Jaynes–Cummings–Hubbard model on the edge-centred honeycomb lattice at filling 1

Each site of the infinite edge-centred honeycomb lattice (A sites at the corners of hexagons and B sites on their edges) holds any number of photons a, and one two-level atom with lowering operator σ, so that n = a†a + σ†σ counts excitations. An A site (2/5 of all) has 3 neighbours, and a B site has 2 neighbours.
H = −Σ_⟨ij⟩ K_ij + Σ u_i, with K_ij = a_i†a_j + h.c. and u = −6σ†σ − 12(a†σ + σ†a).
Bound e, the lowest energy per site at mean density ⟨n⟩ = 1.

Bounds and percentage ranges are rounded outwards (lower ends down, upper ends up). Gaps and other percentages come from the printed numbers.

Anderson's bound writes H as a sum of overlapping cluster Hamiltonians h, each at least its lowest level. A chemical potential handles the density: replacing u by v = u + 10n shifts e by 10. Each h conserves N = Σ n, so small N can be diagonalized (levels at or near the minimum are rounded down, to certified floors). For the tail of large N, h is bounded by a sum of one-site floors, since ±K_ij ≤ n_i + n_j, and a tangent to the lower polariton, −3 − √(9 + 144n), gives u ≥ −49/4 − 4n.
A bond, from A to B, has h = −K₁₂ + (1/3)v₁ + ½v₂. For N = 0…5 the lowest levels are 0, −2.849, −4.7042, −3.923, −2.79, −1.437. For whole n the floor is n − 49/12 ≥ n − 49/12 on A and 2n − 6.125 ≥ n − 6.125 on B, so h ≥ N − 245/24, which is at least −4.2084 from N = 6 on. So e ≥ −10 + 1.2 × (−4.7042) ≥ −15.646.

Trial states bound e from above. The best Gutzwiller product of one-site states that was found has n = 1 on A, and n = 1 on B. On-site energy −15.369 and hopping 0 give e ≤ −15.369. Products of clusters of 2 and 1 sites, holding 1/3 of the bonds, give −15.408. Those of 4 and 2 sites, holding 7/12 of the bonds, give −15.438. A pair gas starts from n = 1 everywhere, each site in its lowest state, with energy −15.369. Exciting a bond to the normalized first-order correction to its two sites costs Δ = 10.54, with matrix element τ = 1.016. Let ψ be the square root of a distribution that excites disjoint bonds with weight y² each, y = 0.093. As ψ ≥ 0 and no off-diagonal element of H is positive, other hops can be dropped, and a bond that is excited with probability w adds at most w(Δ − 2τ/y). The monomer–dimer recursion gives w ≥ 0.008360. With 1.2 bonds per site that adds at most −0.113, so e ≤ −15.482.

In the table, a cluster's bonds first have equal weights within a class, each with its share of its ends. Then each u, n and bond gets its own weight. The chemical potential is optimized for every entry. Sectors up to the listed N (lower for a row's smaller clusters) are certified one by one, on symmetric states, which hold the lowest level by Perron–Frobenius. A star is all the bonds at one site. A double star is a bond and every bond that touches it. An asterisk means that the tail's floor is reached, so a higher N could do better. Gaps from the reweighted bounds to −15.482 are relative to T = 0.219, the size of the retained hopping energy in the pair gas.
clusters | sites | N ≤ | states in the largest sector | e ≥ (equal) | e ≥ (reweighted) | gap | seconds
bonds | 2 | 18 | 72 | −15.645 | −15.645 | 74% | 0.08
pairs of adjacent bonds | 3, 3 | 20 | 821 | −15.565 | −15.544* | 28% | 2
stars | 4, 3 | 26 | 8523 | −15.543 | −15.523* | 19% | 4
double stars | 5 | 19 | 92702 | −15.528 | −15.509* | 12% | 43

For the double stars, leaving the weights of n, of u or of the bonds unoptimized gives −15.520, −15.525 or −15.520. With all weights free, also making equivalent sites agree on every P(n) up to n = 4 gives −15.501. Thus −15.501 ≤ e ≤ −15.482, and the Gutzwiller bound is too high by 51% to 61% of T.

With the hopping scaled by s, using reweighted pairs of adjacent bonds:
s | e ≥ | Gutzwiller e ≤
1/4 | −15.379 | −15.369
1/2 | −15.409 | −15.369
3/4 | −15.463 (limited by the tail) | −15.369
5/4 | −15.654 (limited by the tail) | −15.369
3/2 | −15.795 (limited by the tail) | −15.390
2 | −16.169 | −15.682
As e is concave in s, the true hopping energy at s = 1 is at least (−15.795 + 15.482)/0.5 = −0.626 and at most (−15.482 + 15.409)/0.5 = −0.146.